O(6) quantum rotors on the star lattice

Each site of the infinite star lattice (the 3.12.12 tiling, whose triangles are joined by link bonds) has a unit vector n with 6 components, whose squared angular momentum L² has levels l(l + 4). A site has 2 triangle bonds and 1 link bond.
H = ½ Σ L_i² − 40 Σ_triangle n_i·n_j − 20 Σ_link n_i·n_j.
Bound the ground-state energy per site, e.

Bounds are rounded outwards (lower ones down, upper ones up). Gaps come from the printed bounds.

Write the coupling as −50n·γn, where the matrix γ has 0.4 on triangle bonds and 0.2 on link bonds. Then −1 ≤ γ ≤ 1, and dropping L² gives e ≥ −50. Next give each bond the share |γ_ij| of its ends' kinetic energy. Its ground state is rotation invariant, and there it is |γ_ij| times the pendulum L² − 100 cos θ, with cos θ = n_i·n_j, which is tridiagonal on the zonal harmonics C_l, since cos θ C_l = ((l + 4)C_(l+1) + l C_(l−1))/(2l + 4). Its off-diagonal entries are negative, so putting any positive numbers in place of the C_l bounds it by the least ratio of a row's value to its C_l. Successive ratios C_l/C_(l−1) = 0.686, 0.593, 0.514, 0.447, 0.391, 0.345, 0.318, 0.382, 1, 1, … give at least −68.73. The shares add up to ½ per site, so e ≥ −34.365.

Completing a square gives L_i² ≥ div F_i − F_i² for any tangent field F_i. For a matrix B = b(γ), let F_i be the part of (Bn)_i tangent to the sphere, and s = n_i·(Bn)_i. Then L_i² ≥ 5(B_ii − s) + s² − (Bn)_i², and s² − 5s ≥ −25/4. What is left of H is a quadratic form in unit vectors, which its extreme eigenvalue bounds, so
e ≥ (5/2) tr b − 25/8 − ½ max(b² + 100γ),
with the trace taken per site and the maximum over −1 ≤ γ ≤ 1. Closed walks, with steps u = 0.4 and v = 0.2, give tr γ² = 2u² + v² = 0.36, tr γ³ = 2u³ = 0.128, tr γ⁴ = 6u⁴ + 8u²v² + v⁴ = 0.2064, tr γ⁵ = 10u⁵ + 10u³v² = 0.128 and tr γ⁶ = 22u⁶ + 48u⁴v² + 18u²v⁴ + v⁶ = 0.143936, while tr γ = 0.
b = 7.8 − 6.41γ has tr b = 7.8 and b² + 100γ = 60.84 + 0.004γ + 41.0881γ² ≤ 101.933, so e ≥ −34.592.
b = 9.79 − 6.26γ − 2.74γ² has tr b = 8.8036 and b² + 100γ = 95.8441 − 22.5708γ − 14.4616γ² + 34.3048γ³ + 7.5076γ⁴ ≤ 100.625, so e ≥ −31.429.
b = 9.98 − 5.43γ − 2.56γ² − 1.3γ³ has tr b = 8.892 and b² + 100γ = 99.6004 − 8.3828γ − 21.6127γ² + 1.8536γ³ + 20.6716γ⁴ + 6.656γ⁵ + 1.69γ⁶ ≤ 100.477, so e ≥ −31.134.
The spherical model's b = √(100 − 100γ) has tr b ≥ 9.2194 by Gauss quadrature, so e ≥ −30.077, which is the spin-wave energy less 25/8, but for rounding and the error of that quadrature.

From above, independent rotors with |ψ|² = exp(κ cos θ) have ⟨cos θ⟩ = m(κ) = I₃(κ)/I₂(κ) and energy (5/8)κm − 50m². At κ = 18, m = 0.867229 and e ≤ −27.847. If |ψ|² is the distribution of the directions of correlated Gaussian vectors, the bound is only −26.927.

The table collects the lower bounds, by the degree of b. Gaps to −27.847 are relative to the best trial state's zero-point energy, −27.847 + 50 = 22.153.
method | e ≥ | gap | seconds
single bonds | −34.365 | 29% | –
degree 1 | −34.592 | 30% | 0.005
degree 2 | −31.429 | 16% | 0.008
degree 3 | −31.134 | 15% | 0.01
degree 5 | −30.451 | 12% | 0.03
degree 8 | −30.195 | 11% | 0.1
square root | −30.077 | 10% | 0.1
So −30.077 ≤ e ≤ −27.847. Second-order perturbation theory gives −(1600 + 1/2 × 400)/30 ≈ −60.000, below the proved floor. Spin waves give −50 + 5/2 × 9.220 ≈ −26.95, above a trial state.

With the coupling scaled, and the better lower bound's gap relative to the size of the upper bound:
factor | e ≥ (bonds) | e ≥ (square root) | e ≤ | state | gap
1/8 | −1.96 | −1.22 | −0.89 | Gaussian | 37%
1/4 | −5.66 | −4.11 | −3.22 | Gaussian | 28%
1/2 | −14.53 | −11.83 | −10.18 | product | 16%
2 | −77.07 | −70.53 | −67.48 | product | 4.5%
4 | −166.85 | −157.03 | −152.82 | product | 2.8%
16 | −731.75 | −710.94 | −702.81 | product | 1.2%